Charge transfer with five strictly correlated electrons on 10 sites of a simple cubic lattice

A finite lattice model has five electrons, at most one per site. The sites are A (2,0,0), B (1,0,1), C (2,0,1), D (2,1,1), E (2,0,2), F (3,0,2), G (0,1,2), H (1,1,2), J (2,1,2), K (1,1,3). The Coulomb pair energy 36/r is rounded to w = 36, 25, 21, 18, 16, 15, 12, 11, 11 at squared distances r² = 1, 2, 3, 4, 5, 6, 9, 10, 11. For 0 ≤ x ≤ 0.75 the mean occupations are ρ = A 0.2 + x, B 0.65, C 0.9 − x, D 0.05 + x, E 0.7, F 1 − x, G 0.3, H x, J 0.45, K 0.75 − x. A plan is a mixture of configurations (lists of occupied sites) with these means, and V(x) is the least mean repulsion of any plan.

The pair energies are
   B  C  D  E  F  G  H  J  K
A 25 36 25 18 16 12 15 16 11
B    36 25 25 16 21 25 21 16
C       36 36 25 15 21 25 15
D          25 21 16 25 36 16
E             36 16 25 36 21
F                11 16 25 15
G                   36 18 25
H                      36 36
J                         25

Lower bounds. For a potential u on the sites, let c be the least of repulsion minus summed u over the 252 configurations. Averaging over a plan gives V(x) ≥ c + Σ u_i ρ_i(x), a line of slope u_A + u_D + u_H − u_C − u_F − u_K. Each u below is optimal at the stated x, and a configuration that attains c is in brackets.
1. At x = 0, u = (14, 26, 56, 30, 58, 29, 0, 23, 36, 8) has c = 199 − 135 = 64 (ABEFK) and Σuρ = 163.4 − 26x, so V ≥ 227.4 − 26x.
2. At x = 0.75, u = (7, 21, 41, 36, 25, 1, 0, 32, 38, 0) has c = 233 − 121 = 112 (ABDEH) and Σuρ = 89.35 + 33x, so V ≥ 201.35 + 33x.
3. Lines 1 and 2 cross at x ≈ 0.44, where u = (6, 23, 43, 28, 44, 12, 0, 32, 35, 6) has c = 233 − 133 = 100 (ABDEH) and Σuρ = 119.3 + 5x, so V ≥ 219.3 + 5x.
4. Lines 1 and 3 cross at x ≈ 0.26, where u = (13, 30, 57, 35, 54, 22, 0, 29, 35, 6) has c = 207 − 138 = 69 (ABDEK) and Σuρ = 155.2 − 8x, so V ≥ 224.2 − 8x.
5. Lines 2 and 3 cross at x ≈ 0.64, where u = (8, 22, 42, 32, 40, 11, 0, 32, 39, 6) has c = 233 − 134 = 99 (ABDEH) and Σuρ = 116.35 + 13x, so V ≥ 215.35 + 13x.
6. Lines 1 and 4 cross at x ≈ 0.18, where u = (11, 26, 53, 28, 52, 22, 0, 24, 30, 6) has c = 217 − 135 = 82 (ABEFH) and Σuρ = 144.6 − 18x, so V ≥ 226.6 − 18x.
7. Lines 3 and 4 cross at x ≈ 0.38, where u = (13, 30, 57, 35, 51, 19, 0, 32, 35, 6) has c = 233 − 161 = 72 (ABDEH) and Σuρ = 150.1 − 2x, so V ≥ 222.1 − 2x.
8. Lines 3 and 5 cross at x ≈ 0.49, where u = (6, 22, 42, 27, 42, 11, 0, 32, 34, 6) has c = 233 − 129 = 104 (ABDEH) and Σuρ = 114.85 + 6x, so V ≥ 218.85 + 6x.
9. Lines 2 and 5 cross at x = 0.7, where u = (7, 21, 41, 36, 29, 5, 0, 32, 38, 4) has c = 233 − 125 = 108 (ABDEH) and Σuρ = 99.15 + 25x, so V ≥ 207.15 + 25x.
10. Lines 1 and 6 cross at x = 0.1, where u = (11, 26, 53, 28, 56, 26, 0, 24, 34, 6) has c = 217 − 143 = 74 (ABEFH) and Σuρ = 153.2 − 22x, so V ≥ 227.2 − 22x.
11. Lines 4 and 6 cross at x = 0.24, where u = (13, 28, 55, 30, 52, 22, 0, 24, 30, 6) has c = 207 − 129 = 78 (ABDEK) and Σuρ = 148.2 − 16x, so V ≥ 226.2 − 16x.
12. Lines 5 and 9 cross at x ≈ 0.68, where u = (8, 22, 42, 36, 36, 11, 0, 32, 39, 6) has c = 233 − 134 = 99 (ABDEH) and Σuρ = 113.75 + 17x, so V ≥ 212.75 + 17x.

Upper bounds. At both ends, and wherever the highest line changes, a plan attains it:
x = 0: 0.3 BCEFK + 0.25 BCFJK + 0.15 CEFGJ + 0.1 ABEFK + 0.05 ACEFK + 0.05 ACFGJ + 0.05 CDEFG + 0.05 CEFGK costs 0.3·241 + 0.25·219 + 0.15·243 + 0.1·199 + 0.05·229 + 0.05·199 + 0.05·237 + 0.05·215 = 227.4.
Lines 1 and 10, x = 0.2/4 = 0.05: 0.3 BCFJK + 0.2 BCEFK + 0.15 ABEFK + 0.1 CDEFG + 0.1 CEFGJ + 0.05 ACEFH + 0.05 ACEGJ + 0.05 CEFGK costs 0.3·219 + 0.2·241 + 0.15·199 + 0.1·237 + 0.1·243 + 0.05·244 + 0.05·228 + 0.05·215 = 226.1.
Lines 10 and 6, x = 0.6/4 = 0.15: 0.3 BCFJK + 0.15 ACEGJ + 0.1 ABEFH + 0.1 BCEFK + 0.1 BDEFK + 0.1 CDEFG + 0.05 ABEFK + 0.05 ACEFH + 0.05 CEFGK costs 0.3·219 + 0.15·228 + 0.1·217 + 0.1·241 + 0.1·216 + 0.1·237 + 0.05·199 + 0.05·244 + 0.05·215 = 223.9.
Lines 6 and 11, x = 0.4/2 = 0.2: 0.3 BCFJK + 0.15 ABEFH + 0.15 ACEGJ + 0.1 BDEFK + 0.1 CDEFG + 0.05 ABEFK + 0.05 ACEFH + 0.05 BCEFK + 0.05 CDEGK costs 0.3·219 + 0.15·217 + 0.15·228 + 0.1·216 + 0.1·237 + 0.05·199 + 0.05·244 + 0.05·241 + 0.05·221 = 223.
Lines 11 and 4, x = 2/8 = 0.25: 0.3 BCFJK + 0.2 ABEFH + 0.15 ACEGJ + 0.1 BDEFK + 0.1 CDEFG + 0.05 ABDEK + 0.05 ACEFH + 0.05 CDEGK costs 0.3·219 + 0.2·217 + 0.15·228 + 0.1·216 + 0.1·237 + 0.05·207 + 0.05·244 + 0.05·221 = 222.2.
Lines 4 and 7, x = 2.1/6 = 0.35: 0.2 BCFJK + 0.15 ABDEK + 0.15 ABEFH + 0.15 ACEGJ + 0.1 ADEFH + 0.1 BCFGJ + 0.05 BDEFH + 0.05 CDEFH + 0.05 CDEGK costs 0.2·219 + 0.15·207 + 0.15·217 + 0.15·228 + 0.1·222 + 0.1·213 + 0.05·239 + 0.05·266 + 0.05·221 = 221.4.
Lines 7 and 3, x = 2.8/7 = 0.4: 0.2 BCFJK + 0.15 ACEGJ + 0.15 ADEFH + 0.1 ABDEH + 0.1 ABDEK + 0.1 ABEFH + 0.1 BCFGJ + 0.05 BDEFH + 0.05 CDEGK costs 0.2·219 + 0.15·228 + 0.15·222 + 0.1·233 + 0.1·207 + 0.1·217 + 0.1·213 + 0.05·239 + 0.05·221 = 221.3.
Lines 3 and 8, x = 0.45: 0.2 ABDEH + 0.2 ADEFH + 0.15 BCFGJ + 0.15 BCFJK + 0.1 ACEGJ + 0.05 ABDEK + 0.05 ABEFH + 0.05 ABEJK + 0.05 CDEGK costs 0.2·233 + 0.2·222 + 0.15·213 + 0.15·219 + 0.1·228 + 0.05·207 + 0.05·217 + 0.05·214 + 0.05·221 = 221.55.
Lines 8 and 5, x = 3.5/7 = 0.5: 0.3 ABDEH + 0.2 ADEFH + 0.15 BCFGJ + 0.15 BCFJK + 0.1 ACEGJ + 0.05 ABEJK + 0.05 ADEGK costs 0.3·233 + 0.2·222 + 0.15·213 + 0.15·219 + 0.1·228 + 0.05·214 + 0.05·185 = 221.85.
Lines 5 and 12, x = 2.6/4 = 0.65: 0.45 ABDEH + 0.15 ADEGJ + 0.1 ACFHJ + 0.1 BCFGJ + 0.05 ABFHJ + 0.05 ADEFH + 0.05 ADEGK + 0.05 BCFJK costs 0.45·233 + 0.15·218 + 0.1·231 + 0.1·213 + 0.05·211 + 0.05·222 + 0.05·185 + 0.05·219 = 223.8.
Lines 12 and 9, x = 5.6/8 = 0.7: 0.5 ABDEH + 0.2 ADEGJ + 0.1 ABFHJ + 0.05 ACFGJ + 0.05 ACFHJ + 0.05 BCFGJ + 0.05 CDFHK costs 0.5·233 + 0.2·218 + 0.1·211 + 0.05·199 + 0.05·231 + 0.05·213 + 0.05·226 = 224.65.
Lines 9 and 2, x = 5.8/8 = 0.725: 0.4875 ABDEH + 0.2125 ADEGJ + 0.0875 ABFHJ + 0.0875 ACFHJ + 0.0375 ABDFH + 0.0375 BCFGJ + 0.025 CDFGH + 0.0125 ACGJK + 0.0125 CDGJK costs 0.4875·233 + 0.2125·218 + 0.0875·211 + 0.0875·231 + 0.0375·209 + 0.0375·213 + 0.025·222 + 0.0125·198 + 0.0125·227 = 225.275.
x = 0.75: 0.5 ABDEH + 0.2 ADEGJ + 0.1 ABFHJ + 0.05 ABDFH + 0.05 ACFHJ + 0.05 ACGHJ + 0.05 CDFGJ costs 0.5·233 + 0.2·218 + 0.1·211 + 0.05·209 + 0.05·231 + 0.05·230 + 0.05·228 = 226.1.
Mixing neighbouring plans attains it in between, so V is exact throughout. Its greatest sag below its end-to-end chord is 5.41, and relative to that the largest gap was 103% with 2 lines, 28% with 3, 22% with 4, 12% with 5, 3.7% with 6 to 9 and 2.5% with 10 or 11.

At a kink two potentials are optimal, so their difference stops a combination of counts n from fluctuating:
x | slope | in every optimal plan
0.05 | −26 → −22 | 3n(H) + 2n(BG) − n(ACF) = 0, and also n(BGH) = 1
0.15 | −22 → −18 | n(EFJ) = 2
0.2 | −18 → −16 | n(ABCD) = 2
0.25 | −16 → −8 | 5n(DHJ) + 2n(BCE) = 9
0.35 | −8 → −2 | n(H) − n(EF) = −1
0.4 | −2 → 5 | n(GHJK) − n(C) = 1
0.45 | 5 → 6 | n(AGHK) − n(E) = 1
0.5 | 6 → 13 | 5n(DJ) + 2n(A) − 2n(E) = 5, and also n(DJ) = 1
0.65 | 13 → 17 | n(D) − n(E) = 0
0.7 | 17 → 25 | n(DGH) − n(K) − 5n(F) − 6n(E) = −4, and also n(EF) = 1
0.725 | 25 → 33 | n(EFK) = 1
For any bias b between −16 and −8, V(x) − bx is least at x = 0.25.